Lehmann's bounds on two ¹Σ⁺ levels of BHe₂⁷⁺ (line, R = 0.8 bohr)

Two electrons move in the continuum around fixed nuclei: B, He(1) and He(2) lie on a line in that order, with spacing R, where R = 0.8. In atomic units Ĥ = h₁ + h₂ + 1/r₁₂, with h = −∇²/2 − 5/r_B − 2/r_He(1) − 2/r_He(2). Energies omit the nuclear repulsion, 4/0.8 + 10/0.8 + 10/1.6 = 23.75. The point group is C∞v, of whose rotations about the z axis only multiples of 45° are used to sort the states. In the sector ¹Σ⁺ (totally symmetric), the levels are E₀ ≤ E₁ ≤ …, with each multiplet counted once. Enclose the lowest few together.

Energy bounds are rounded outwards (lower ones and ρ down, upper ones up), and certified gaps are rounded up. The height above E₀ and its percentage come from the printed bounds.

The states of h below −2.11 are counted by the eigenvalues above 1 of its Birman–Schwinger kernel. Expanding that in 1950 Sturmians, with a bound on the rest, shows that eigenvalue number 28 is at most 0.974, so there are only 27: 9×σ + 5×π + 3×δ + φ. Gaussian orbitals |i⟩ approximate those, and 2×π + 3×σ more allow for correlation. Bounds on their residuals prove h ≥ Σ eᵢ|i⟩⟨i| − 2.11(1 − P), where P projects on all 34. These are the main ones used below, with their radius about the centre of charge, their mean inverse distance from each kind of centre (which shows where they sit) and their e:

orbital | √⟨r²⟩ | ⟨1/r_B⟩ | ⟨1/r_He(1)⟩ | ⟨1/r_He(2)⟩ | e
1σ | 0.611 | 4.94 | 1.32 | 0.64 | −16.328
2σ | 0.708 | 1.35 | 2.55 | 1.40 | −9.440
3σ | 1.15 | 1.01 | 1.35 | 2.05 | −6.287
4σ | 1.3 | 1.37 | 0.79 | 0.57 | −5.496
5σ | 1.6 | 0.84 | 1.04 | 0.70 | −4.201
6σ | 2.0 | 0.72 | 0.76 | 0.83 | −3.060
7σ | 2.1 | 0.64 | 0.67 | 0.77 | −3.004

Without repulsion a configuration has its bare energy, the sum of its e. A state with an electron outside P is only known to lie above −16.328 − 2.11 = −18.438, a ceiling on every bound from these orbitals. Bazley's projection restores part of the repulsion: by Cauchy–Schwarz, 1/r₁₂ is at least the operator that is (Q r₁₂ Q)⁻¹ on a set Q of configurations and 0 elsewhere, so that replacement lowers every level.

Alone in Q, a configuration is lifted by 1/⟨r₁₂⟩, which is less than its true ⟨1/r₁₂⟩, while the others stay at their bare energies. The lowest few are:

sector | configuration | bare | ⟨r₁₂⟩ | bare + 1/⟨r₁₂⟩ | ⟨1/r₁₂⟩
¹Σ⁺ | (1σ)² | −16.328 − 16.328 = −32.656 | 0.4451 | −30.41 | 3.08
¹Σ⁺ | 1σ 2σ | −16.328 − 9.440 = −25.768 | 0.9786 | −24.75 | 1.38
¹Σ⁺ | 1σ 3σ | −16.328 − 6.287 = −22.615 | 1.401 | −21.90 | 1.04
¹Σ⁺ | 1σ 4σ | −16.328 − 5.496 = −21.824 | 1.100 | −20.91 | 1.28
¹Σ⁺ | 1σ 5σ | −16.328 − 4.201 = −20.529 | 1.526 | −19.87 | 0.839
¹Σ⁺ | 1σ 6σ | −16.328 − 3.060 = −19.388 | 2.104 | −18.91 | 0.724
¹Σ⁺ | 1σ 7σ | −16.328 − 3.004 = −19.332 | 2.036 | −18.84 | 0.637

That projection supplies a ρ ≤ Eₙ. Take the lowest n Ritz functions ψ of K correlated Gaussians, with upper bounds λ and residuals r = (Ĥ − λ)ψ. If their matrix of (Ĥ − x)(Ĥ − ρ) has k negative eigenvalues, then at least k levels lie between x and ρ, so Eₙ₋ₖ > x. That is Lehmann's bound. Even with half its kinetic energy, h is certified to stay above −32. So with T the electrons' kinetic energy and any s > 0, Ĥ + c ≥ (T + s)/2 for c = 64 + s/2. Dividing the product by Ĥ + c gives a weighted bound, in which (ρ + c)μ takes the place of ‖r‖² when x is near λ, for a certified μ ≥ 2⟨r|(T + s)⁻¹|r⟩. For comparison, "one by one" estimates the gap from applying that to single functions from the top down, each taking as its ρ the better of the result for the level above and Bazley's bound on it.

¹Σ⁺ has 12·13/2 (σ⊗σ) + 7·8/2 (π⊗π) + 3·4/2 (δ⊗δ) + 1·2/2 (φ⊗φ) = 113 configurations. With Q made from the lowest orbitals:

orbitals | size of Q | E₀ ≥ | E₁ ≥ | E₂ ≥
1 | 1 | −30.410 | −25.768 | −22.615
2 | 3 | −30.365 | −24.704 | −22.615
4 | 4 | −30.358 | −24.702 | −22.615
5 | 7 | −30.345 | −24.631 | −21.824
8 | 13 | −30.289 | −24.626 | −21.802
13 | 22 | −30.283 | −24.621 | −21.794
18 | 47 | −30.262 | −24.607 | −21.750
27 | 67 | −30.259 | −24.606 | −21.749
30 | 83 | −30.216 | −24.575 | −21.684
34 | 113 | −30.023 | −24.551 | −21.670

Take n = 2, ρ = −21.67, s = 20 and c = 74. In brackets is each Ritz value's gap to its weighted lower bound, with both rounded outwards:

K | λ₀ | λ₁ | seconds
8 | −29.546 (2.400) | −24.153 (6.061) | 0.3
16 | −29.693 (0.515) | −24.380 (2.629) | 0.7
32 | −29.723 (0.100) | −24.444 (0.559) | 1.5
64 | −29.729 (0.013) | −24.458 (0.065) | 3.6
128 | −29.72998 (0.00093) | −24.4594 (0.0061) | 12
256 | −29.730030 (0.000094) | −24.45957 (0.00064) | 43

At K = 256, the certified gaps compare with the estimates from the matrix's diagonal alone:

level | ‖r‖²/(ρ − λ) | unweighted gap | μ(ρ + c)/(ρ − λ) | weighted gap | one by one
E₀ | 4.02/8.060030 ≈ 0.50 | 0.51 | 1.43×10⁻⁵·52.33/8.060030 ≈ 9.3×10⁻⁵ | 0.000094 | 0.00013
E₁ | 3.39/2.78957 ≈ 1.2 | 1.3 | 3.38×10⁻⁵·52.33/2.78957 ≈ 0.00063 | 0.00064 | 0.00063

level | leading configurations (uncertified) | best enclosure | height above E₀
E₀ | (1σ)² 98% | [−29.730124, −29.730030] | —
E₁ | 1σ 2σ 96% | [−24.46021, −24.45957] | [5.269820, 5.270554] (±0.0070%)